Casimir inequalities for a spin-(½, ½, ½, ½, 1, 1) Heisenberg strip with six sites, one triangle and one pendant spin per cell

Each cell n ∈ ℤ has spins aₙ, bₙ, cₙ, dₙ, fₙ and gₙ of lengths ½, ½, ½, ½, 1 and 1 (ħ = 1), and

H = Σₙ [aₙ·bₙ + bₙ·cₙ + aₙ·cₙ + bₙ·dₙ + cₙ·fₙ + fₙ·aₙ₊₁ + dₙ·gₙ].

Bound the ground-state energy per cell, e, in exact rationals by adding angular momenta.

Bounds and percentage ranges are rounded outwards (lower ends down, upper ends up). The gap and percentages come from the printed bounds.

Averaged over n, let x = ⟨aₙ·bₙ + bₙ·cₙ⟩/2, y = ⟨aₙ·cₙ⟩, z = ⟨bₙ·dₙ⟩, u = ⟨cₙ·fₙ + fₙ·aₙ₊₁⟩/2 and v = ⟨dₙ·gₙ⟩, so that e = 2x + y + z + 2u + v. A block here is two groups of spins, with one coupling inside each and one between them. The pairs in a group of total length A add up to [A(A + 1) − Σs(s + 1)]/2, and groups of lengths A ≥ B have a scalar product in [−B(A + 1), AB]. A block's lowest level, averaged over its images under the lattice's symmetries, is a linear inequality on the means, and a linear program combines these.

Single bonds give x ≥ −3/4, y ≥ −3/4, z ≥ −3/4, u ≥ −1 and v ≥ −1, so e ≥ −3/2 − 3/4 − 3/4 − 2 − 1 = −6.

Blocks of three spins:
- (a₁ + b₁ + c₁)² ≥ 3/4 (spin ½ or more) puts its three pairs' sum at or above (3/4 − 3×3/4)/2, so 2x + y ≥ −3/4 (the last optimum had −9/4).
- d₁·(b₁ + g₁) ≥ −½×(3/2 + 1), so z + v ≥ −5/4 (was −7/4).
Then e = (2x + y) + (z + v) + 2u ≥ −3/4 − 5/4 − 2 = −4. An optimal point is x = −1/4, y = −1/4, z = −3/4, u = −1, v = −1/2. Such blocks of four, five or six gain nothing in x, y, z, u and v alone.

Bring in the uncoupled p = ⟨bₙ·fₙ + fₙ·bₙ₊₁⟩/2 and q = ⟨aₙ·fₙ + fₙ·cₙ₊₁⟩/2, which must cancel in the end:
- With a₁ + b₁ + f₁ of length 0, 1 or 2, 4 c₁·(a₁ + b₁ + f₁) + a₁·b₁ + a₁·f₁ + b₁·f₁ is at least 0 − 7/4 = −7/4, −4 − 3/4 = −19/4 or −6 + 5/4 = −19/4, so 5x + 4y + 4u + p + q ≥ −19/4.
- c₁·(b₁ + f₁) ≥ −½×(3/2 + 1), so x + u ≥ −5/4.
- With a₁ + b₁ of length 0 or 1, −f₁·(a₁ + b₁) + a₁·b₁ is at least 0 − 3/4 = −3/4 or −1 + 1/4 = −3/4, so x − p − q ≥ −3/4.
Then e = (1/4)(5x + 4y + 4u + p + q) + (1/2)(x + u) + (1/4)(x − p − q) + (z + v) + (1/2)u ≥ −19/16 − 5/8 − 3/16 − 5/4 − 1/2 = −15/4 = −3.75. An optimal point is x = −1/4, y = 0, z = −1/4, u = −1, v = −1, p = 1/2, q = 0.

All two-group blocks of up to six among seven consecutive spins (ordered a₁, b₁, c₁, d₁, f₁, g₁, a₂, …), with 27 unknowns, give e ≥ −3.7269 from 14 inequalities, a separate certificate that is not printed. The uncoupled p and q were picked with hindsight, by trying subsets of the means in this program's certificate.

From above, take products of blocks in which two groups at full length are coupled to their least total spin. The projection theorem gives the moments, and a bond between blocks has their product. Periods of 1 and 2 cells were searched.
- Single spins, repeated every cell: point a₁, c₁, d₁ up and b₁, f₁, g₁ down. Then x = −1/4, y = 1/4, z = −1/4, u = −1/2 and v = −1/2, so e ≤ −2.
- Pairs, repeated every cell: couple a₁ with b₁ to a singlet, so that ⟨a₁·b₁⟩ = −3/4; couple f₁ with c₁ to total spin ½, pointing up, so that ⟨c₁·f₁⟩ = −1, ⟨fᶻ₁⟩ = 2/3 and ⟨cᶻ₁⟩ = −1/6; likewise g₁ with d₁, pointing up. Then x = (−3/4 + 0)/2 = −3/8, y = 0, z = 0, u = (−1 + 0)/2 = −1/2 and v = −1, so e ≤ −11/4 = −2.75.
- Up to five spins, repeated every cell: couple b₁ + g₁ (spin 3/2) with d₁ to total spin 1, pointing up, so that ⟨b₁·d₁⟩ = −5/12, ⟨d₁·g₁⟩ = −5/6, ⟨bᶻ₁⟩ = 5/12, ⟨gᶻ₁⟩ = 5/6 and ⟨dᶻ₁⟩ = −1/4; couple c₁ + a₂ (spin 1) with f₁ to a singlet, so that, for example, ⟨c₁·f₁⟩ = −1. Then x = 0, y = 0, z = −5/12, u = −1 and v = −5/6, so e ≤ −13/4 = −3.25.

Numerically, locally translation-invariant density matrices on 9 spins certify e ≥ −3.568 (2 s for the best cluster tried), and a matrix-product state of bond dimension 32 certifies e ≤ −3.538 (1 s). The gap between the rational bounds −3.7269 (from all two-group blocks) and −13/4 is 0.477, about 13% of |e| ≈ 3.538. By the numerical bounds, the rational lower bound's own error is 33 to 40% of that gap.

The matrix-product state has x = −0.216, y = −0.061, z = −0.340, u = −0.912, v = −0.881, p = 0.269 and q = 0.057 (uncertified). Its excess over −15/4 is the sum of each inequality's slack times its multiplier:

inequality | slack | multiplier | product
5x + 4y + 4u + p + q ≥ −19/4 | 0.104 | 1/4 | 0.026
x + u ≥ −5/4 | 0.122 | 1/2 | 0.061
x − p − q ≥ −3/4 | 0.208 | 1/4 | 0.052
z + v ≥ −5/4 | 0.029 | 1 | 0.029
u ≥ −1 | 0.088 | 1/2 | 0.044

These products, from the rounded means, add up to 0.212.

With coupling J on the v bonds, e = 2x + y + z + 2u + Jv. Leaving out the uncoupled pairs, the inequalities above give:

J | optimal x, y, z, u, v | e ≥
0 to 1 | −1/4, −1/4, −3/4, −1, −1/2 | −7/2 − (1/2)J
1 to 4 | −1/4, −1/4, −1/4, −1, −1 | −3 − J